A local average in the repulsive lattice gas on the bilayer kagome lattice

The infinite bilayer kagome lattice has sites A to F in each cell (x,y). The bonds are A–B, A–C, A–C(−1,0), A–E, A–E(0,−1), B–D, B–D(−1,0), B–F, B–F(0,−1), C–D, C–E, C–E(1,−1), D–F, D–F(1,−1), E–F and their translates, where a bare letter means cell 0. Each site holds n = 0 or 1 particles. The Boltzmann weight has a factor (2/3)^(nᵢnⱼ) for each bond and (3/2)^nᵢ for each site. Bound ⟨nᵢ⟩ on site C, averaged over the lattice's symmetries, in any periodic Gibbs state.

Bounds are rounded outwards (lower ones down, upper ones up), and the gaps between them come from the printed numbers.

Averaging over lattice symmetries keeps a state Gibbs. In a Gibbs state any finite set of free sites has Boltzmann probabilities given its boundary (the Dobrushin–Lanford–Ruelle equations), but the boundary's distribution is unknown. So any quantity's average lies between its least and greatest conditional mean, and terms that average to zero by symmetry may be added to it first. The tables give these conditional means, with one boundary state for each distinct row of means, and in each ⟨X⟩ is the wanted average.

Let site 0 = A be free, with the boundary 1 = B, 2 = C, 3 = C(−1,0), 4 = E, 5 = E(0,−1). Take X = n₀, Y = (n₁ + n₂ + n₃ + n₄ + n₅)/5, V = (n₀n₂ + n₀n₃ + n₀n₄ + n₀n₅)/4 and W = (n₂n₄ + n₃n₅)/2. By symmetry ⟨X⟩ = ⟨Y⟩ and ⟨V⟩ = ⟨W⟩.
boundary | odds 0:1 | X | Y | V | W | X − (1/3)(X − Y) | X − (21/65)(X − Y) + (2/61)(V − W)
00000 | 2:3 | 3/5 | 0 | 0 | 0 | 2/5 | 0.406
00001 | 1:1 | 1/2 | 1/5 | 1/8 | 0 | 2/5 | 0.407
00011 | 3:2 | 2/5 | 2/5 | 1/5 | 0 | 2/5 | 0.407
00101 | 3:2 | 2/5 | 2/5 | 1/5 | 1/2 | 2/5 | 0.390
00111 | 9:4 | 4/13 | 3/5 | 3/13 | 1/2 | 0.405 | 0.393
01111 | 27:8 | 8/35 | 4/5 | 8/35 | 1 | 0.419 | 0.388
10000 | 1:1 | 1/2 | 1/5 | 0 | 0 | 2/5 | 0.403
10001 | 3:2 | 2/5 | 2/5 | 1/10 | 0 | 2/5 | 0.403
10011 | 9:4 | 4/13 | 3/5 | 2/13 | 0 | 0.405 | 0.407
10101 | 9:4 | 4/13 | 3/5 | 2/13 | 1/2 | 0.405 | 0.391
10111 | 27:8 | 8/35 | 4/5 | 6/35 | 1/2 | 0.419 | 0.402
11111 | 81:16 | 16/97 | 1 | 16/97 | 1 | 0.443 | 0.4074
X − (1/3)(X − Y) is least at 00000, 00001 and four other rows, so ⟨X⟩ ≥ 2/5. X − (21/65)(X − Y) + (2/61)(V − W) is greatest at 11111, so ⟨X⟩ ≤ 0.4074.

Let sites 0 = A and 1 = B be free, with the boundary 2 = C, 3 = C(−1,0), 4 = E, 5 = E(0,−1), 6 = D, 7 = D(−1,0), 8 = F, 9 = F(0,−1). Take X = (n₀ + n₁)/2, Y = (n₂ + n₃ + n₄ + n₅ + n₆ + n₇ + n₈ + n₉)/8, V = (n₀n₂ + n₀n₃ + n₀n₄ + n₀n₅ + n₁n₆ + n₁n₇ + n₁n₈ + n₁n₉)/8 and W = (n₂n₄ + n₃n₅ + n₆n₈ + n₇n₉)/4. By symmetry ⟨X⟩ = ⟨Y⟩ and ⟨V⟩ = ⟨W⟩.
boundary | odds 00:01:10:11 | X | Y | V | W | X − (6/23)(X − Y) | X − (8/31)(X − Y) + (2/79)(V − W)
00000000 | 2:3:3:3 | 6/11 | 0 | 0 | 0 | 0.403 | 0.405
00000001 | 2:2:3:2 | 1/2 | 1/8 | 1/18 | 0 | 0.402 | 0.405
00000011 | 6:4:9:4 | 21/46 | 1/4 | 2/23 | 0 | 0.403 | 0.40543
00000101 | 6:4:9:4 | 21/46 | 1/4 | 2/23 | 1/4 | 0.403 | 0.399
00000111 | 18:8:27:8 | 51/122 | 3/8 | 6/61 | 1/4 | 0.407 | 0.403
00001111 | 54:16:81:16 | 129/334 | 1/2 | 16/167 | 1/2 | 0.416 | 0.405
00010001 | 3:3:3:2 | 5/11 | 1/4 | 5/44 | 0 | 0.4012 | 0.405
00010011 | 9:6:9:4 | 23/56 | 3/8 | 33/224 | 0 | 0.4014 | 0.405
00010101 | 9:6:9:4 | 23/56 | 3/8 | 33/224 | 1/4 | 0.4014 | 0.399
00010111 | 27:12:27:8 | 55/148 | 1/2 | 95/592 | 1/4 | 0.405 | 0.402
00011111 | 81:24:81:16 | 137/404 | 5/8 | 0.159 | 1/2 | 0.414 | 0.404
00110011 | 27:18:18:8 | 26/71 | 1/2 | 13/71 | 0 | 655/1633 | 0.405
00110101 | 27:18:18:8 | 26/71 | 1/2 | 13/71 | 1/4 | 655/1633 | 0.399
00110111 | 81:36:54:16 | 61/187 | 5/8 | 37/187 | 1/4 | 0.404 | 0.402
00111111 | 243:72:162:32 | 149/509 | 3/4 | 0.197 | 1/2 | 0.412 | 0.403
01010101 | 27:18:18:8 | 26/71 | 1/2 | 13/71 | 1/2 | 655/1633 | 0.393
01010111 | 81:36:54:16 | 61/187 | 5/8 | 37/187 | 1/2 | 0.404 | 0.396
01011111 | 243:72:162:32 | 149/509 | 3/4 | 0.197 | 3/4 | 0.412 | 0.397
01110111 | 243:108:108:32 | 140/491 | 3/4 | 105/491 | 1/2 | 0.406 | 0.398
01111111 | 729:216:324:64 | 0.2506 | 7/8 | 0.2142 | 3/4 | 0.413 | 0.398
11111111 | 2187:648:648:128 | 0.215 | 1 | 0.215 | 1 | 0.420 | 0.398
X − (6/23)(X − Y) is least at 00110011, 00110101 and 01010101, so ⟨X⟩ ≥ 655/1633. X − (8/31)(X − Y) + (2/79)(V − W) is greatest at 00000011, so ⟨X⟩ ≤ 0.4055.

Using every such identity gives a linear program for the boundary states' probabilities. Each row below adds one set of free sites, which replaces any that it contains. Gaps are relative to |⟨nᵢ⟩|, which is 0.403 at the last row's midpoint.
region added | unknowns | ⟨nᵢ⟩ ≥ | ⟨nᵢ⟩ ≤ | gap | time
each single site | 14 | 0.4000 | 0.4072 | 1.8% | <0.01 s
C(−1,0), A | 72 | 0.4022 | 0.4038 | 0.40% | 0.02 s
A, B | 118 | 0.4022 | 0.4036 | 0.35% | 0.03 s
E(0,−1), C(−1,0), A | 150 | 0.4022 | 0.4035 | 0.32% | 0.03 s
A, C, A(1,0) | 422 | 0.40263 | 0.40341 | 0.19% | 0.2 s
C(−1,0), D(−1,0), A, B | 664 | 0.40282 | 0.40324 | 0.10% | 0.6 s
E(0,−1), C(−1,0), D(−1,0), A, B | 1,328 | 0.40284 | 0.40320 | 0.089% | 9 s
C(0,−1), E(0,−1), A(1,−1), E(1,−1), A, C | 1,742 | 0.40297 | 0.40314 | 0.042% | 16 s

In row 4, the range is [0.2664, 0.5001] from one region and its own symmetries alone, [0.4015, 0.4084] with identities between single sites and [0.4022, 0.4036] with those between pairs. The largest shifts, in total variation, that each neighbour alone can cause in a site's distribution sum to as much as 5×1/10 = 0.500, so Dobrushin's criterion proves the Gibbs state unique. With the weight (2/3)^(nᵢnⱼ) changed to w^(nᵢnⱼ), row 4 gives [0.2754, 0.2889] at w = 1/3, [0.3330, 0.3386] at w = 1/2, [0.4705, 0.4707] at w = 4/5 and [0.5152, 0.5153] at w = 7/8.